Josephson-coupled rotors on a graph of seven sites and seven bonds

Each site has an angle θᵢ of period 2π, with Lᵢ = −i∂/∂θᵢ and θᵢⱼ = θᵢ − θⱼ. Enclose the lowest eigenvalue E₀ of
  (a) H = 2L₁² + 3L₂² + 3L₃² + L₄² + 2L₅² + 3L₆² + 2L₇² − 60 cos θ₁₂ − 16 cos θ₂₃ − 30 cos θ₂₄ − 60 cos θ₃₄ − 30 cos θ₄₅ − 16 cos θ₄₆ − 30 cos θ₆₇
  (b) H = L₁² + 3L₂² + 3L₃² + L₄² + 3L₅² + 2L₆² + L₇² − 8 cos θ₁₂ − 30 cos θ₂₃ − 30 cos θ₂₄ − 8 cos θ₃₄ − 30 cos θ₄₅ − 16 cos θ₄₆ − 8 cos θ₆₇
  (c) H = 3L₁² + L₂² + L₃² + L₄² + 3L₅² + 2L₆² + L₇² − 60 cos θ₁₂ − 60 cos θ₂₃ − 60 cos θ₂₄ − 12 cos θ₃₄ − 60 cos θ₄₅ − 16 cos θ₄₆ − 16 cos θ₆₇
  (d) H = L₁² + L₂² + 3L₃² + L₄² + 3L₅² + L₆² + L₇² − 12 cos θ₁₂ − 8 cos θ₂₃ − 12 cos θ₂₄ − 12 cos θ₃₄ − 12 cos θ₄₅ − 8 cos θ₄₆ − 40 cos θ₆₇

Bounds are rounded outwards (lower ones down, upper ones up). Percentages come from the rounded numbers as printed.

(a) For positive ψ, the least value of Hψ/ψ is a lower bound (Barta). Take ln ψ = 2 cos θ₁₂ + (1/2) cos θ₂₃ + cos θ₂₄ + 2 cos θ₃₄ + (3/2) cos θ₄₅ + (1/2) cos θ₄₆ + (3/2) cos θ₆₇. With aᵢⱼ for its coefficients and sᵢ = Σⱼ aᵢⱼ, Lᵢ²ψ/ψ = Σⱼ aᵢⱼ cos θᵢⱼ − (Σⱼ aᵢⱼ sin θᵢⱼ)², and by Cauchy–Schwarz the square is at most sᵢΣⱼ aᵢⱼ sin²θᵢⱼ. The sites have s = 2, 7/2, 5/2, 5, 3/2, 2, 3/2. For H = Σ CᵢLᵢ² − Σ Jᵢⱼ cos θᵢⱼ, a bond with cosine c then contributes at least −aᵢⱼ(Cᵢsᵢ + Cⱼsⱼ)(1 − c²) − [Jᵢⱼ − aᵢⱼ(Cᵢ + Cⱼ)]c:
  1–2: −29(1 − c²) − 50c ≥ −1466/29, at c = 25/29
  2–3: −9(1 − c²) − 13c ≥ −493/36, at c = 13/18
  2–4: −(31/2)(1 − c²) − 26c ≥ −1637/62, at c = 26/31
  3–4: −25(1 − c²) − 52c ≥ −52, at c = 1
  4–5: −12(1 − c²) − (51/2)c ≥ −51/2, at c = 1
  4–6: −(11/2)(1 − c²) − 14c ≥ −14, at c = 1
  6–7: −(27/2)(1 − c²) − (45/2)c ≥ −183/8, at c = 5/6
Adding the minima, E₀ ≥ −205.0244.

For an upper bound, take cos⁸(θ₁₂/2) cos⁸(θ₂₄/2) cos¹²(θ₃₄/2) cos⁸(θ₄₅/2) cos⁴(θ₄₆/2) cos⁶(θ₆₇/2). These bonds form a tree, so their angles are independent. A power n has ⟨cos θ⟩ = n/(n + 1), and adds n²/(8n − 4) to ⟨L²⟩ at each end. A bond outside the tree has the product of these means along its path, as the sines average to 0. So ⟨H⟩ = 5·(16/15) + 4·(16/15) + 4·(36/23) + 3·(16/15) + 4·(4/7) + 5·(9/11) − 60·(8/9) − 16·(8/9)·(12/13) − 30·(8/9) − 60·(12/13) − 30·(8/9) − 16·(4/5) − 30·(6/7) ≤ −188.2562.

Hence −205.0244 ≤ E₀ ≤ −188.2562, a gap of 31% of the trial energy's height above the classical minimum (242 − 188.2562 = 53.7438).

(b) Take ln ψ = (1/2) cos θ₁₂ + cos θ₂₃ + cos θ₂₄ + (1/2) cos θ₃₄ + (3/2) cos θ₄₅ + cos θ₄₆ + cos θ₆₇. The sites have s = 1/2, 5/2, 3/2, 4, 3/2, 2, 1. The bonds give
  1–2: −4(1 − c²) − 6c ≥ −25/4, at c = 3/4
  2–3: −12(1 − c²) − 24c ≥ −24, at c = 1
  2–4: −(23/2)(1 − c²) − 26c ≥ −26, at c = 1
  3–4: −(17/4)(1 − c²) − 6c ≥ −433/68, at c = 12/17
  4–5: −(51/4)(1 − c²) − 24c ≥ −1635/68, at c = 16/17
  4–6: −8(1 − c²) − 13c ≥ −425/32, at c = 13/16
  6–7: −5(1 − c²) − 5c ≥ −25/4, at c = 1/2
Adding the minima, E₀ ≥ −106.1931.

For an upper bound, take cos⁴(θ₁₂/2) cos⁶(θ₂₃/2) cos⁸(θ₂₄/2) cos⁶(θ₄₅/2) cos⁶(θ₄₆/2) cos⁴(θ₆₇/2). So ⟨H⟩ = 4·(4/7) + 6·(9/11) + 4·(16/15) + 4·(9/11) + 3·(9/11) + 3·(4/7) − 8·(4/5) − 30·(6/7) − 30·(8/9) − 8·(6/7)·(8/9) − 30·(6/7) − 16·(6/7) − 8·(4/5) ≤ −91.8017.

Hence −106.1931 ≤ E₀ ≤ −91.8017, a gap of 38% of the trial energy's height above the classical minimum (130 − 91.8017 = 38.1983).

(c) Take ln ψ = 2 cos θ₁₂ + 3 cos θ₂₃ + 2 cos θ₂₄ + (1/2) cos θ₃₄ + (5/2) cos θ₄₅ + (1/2) cos θ₄₆ + (3/2) cos θ₆₇. The sites have s = 2, 7, 7/2, 11/2, 5/2, 2, 3/2. The bonds give
  1–2: −26(1 − c²) − 52c ≥ −52, at c = 1
  2–3: −(63/2)(1 − c²) − 54c ≥ −765/14, at c = 6/7
  2–4: −25(1 − c²) − 56c ≥ −56, at c = 1
  3–4: −(9/2)(1 − c²) − 11c ≥ −11, at c = 1
  4–5: −(65/2)(1 − c²) − 50c ≥ −1345/26, at c = 10/13
  4–6: −(19/4)(1 − c²) − (29/2)c ≥ −29/2, at c = 1
  6–7: −(33/4)(1 − c²) − (23/2)c ≥ −809/66, at c = 23/33
Adding the minima, E₀ ≥ −252.1313.

For an upper bound, take cos¹⁰(θ₁₂/2) cos¹⁶(θ₂₃/2) cos¹⁶(θ₂₄/2) cos¹⁰(θ₄₅/2) cos⁶(θ₄₆/2) cos⁶(θ₆₇/2). So ⟨H⟩ = 4·(25/19) + 2·(64/31) + 2·(64/31) + 4·(25/19) + 3·(9/11) + 3·(9/11) − 60·(10/11) − 60·(16/17) − 60·(16/17) − 12·(16/17)·(16/17) − 60·(10/11) − 16·(6/7) − 16·(6/7) ≤ −236.3969.

Hence −252.1313 ≤ E₀ ≤ −236.3969, a gap of 33% of the trial energy's height above the classical minimum (284 − 236.3969 = 47.6031).

(d) Take ln ψ = (3/2) cos θ₁₂ + (1/2) cos θ₂₃ + cos θ₂₄ + (1/2) cos θ₃₄ + cos θ₄₅ + (1/2) cos θ₄₆ + 3 cos θ₆₇. The sites have s = 3/2, 3, 1, 3, 1, 7/2, 3. The bonds give
  1–2: −(27/4)(1 − c²) − 9c ≥ −39/4, at c = 2/3
  2–3: −3(1 − c²) − 6c ≥ −6, at c = 1
  2–4: −6(1 − c²) − 10c ≥ −61/6, at c = 5/6
  3–4: −3(1 − c²) − 10c ≥ −10, at c = 1
  4–5: −6(1 − c²) − 8c ≥ −26/3, at c = 2/3
  4–6: −(13/4)(1 − c²) − 7c ≥ −7, at c = 1
  6–7: −(39/2)(1 − c²) − 34c ≥ −2677/78, at c = 34/39
Adding the minima, E₀ ≥ −4467/52 ≥ −85.9039.

For an upper bound, take cos⁶(θ₁₂/2) cos⁸(θ₂₄/2) cos⁶(θ₃₄/2) cos⁴(θ₄₅/2) cos⁴(θ₄₆/2) cos¹²(θ₆₇/2). So ⟨H⟩ = 2·(9/11) + 2·(16/15) + 4·(9/11) + 4·(4/7) + 2·(4/7) + 2·(36/23) − 12·(6/7) − 8·(8/9)·(6/7) − 12·(8/9) − 12·(6/7) − 12·(4/5) − 8·(4/5) − 40·(12/13) ≤ −76.6549.

Hence −85.9039 ≤ E₀ ≤ −76.6549, a gap of 34% of the trial energy's height above the classical minimum (104 − 76.6549 = 27.3451).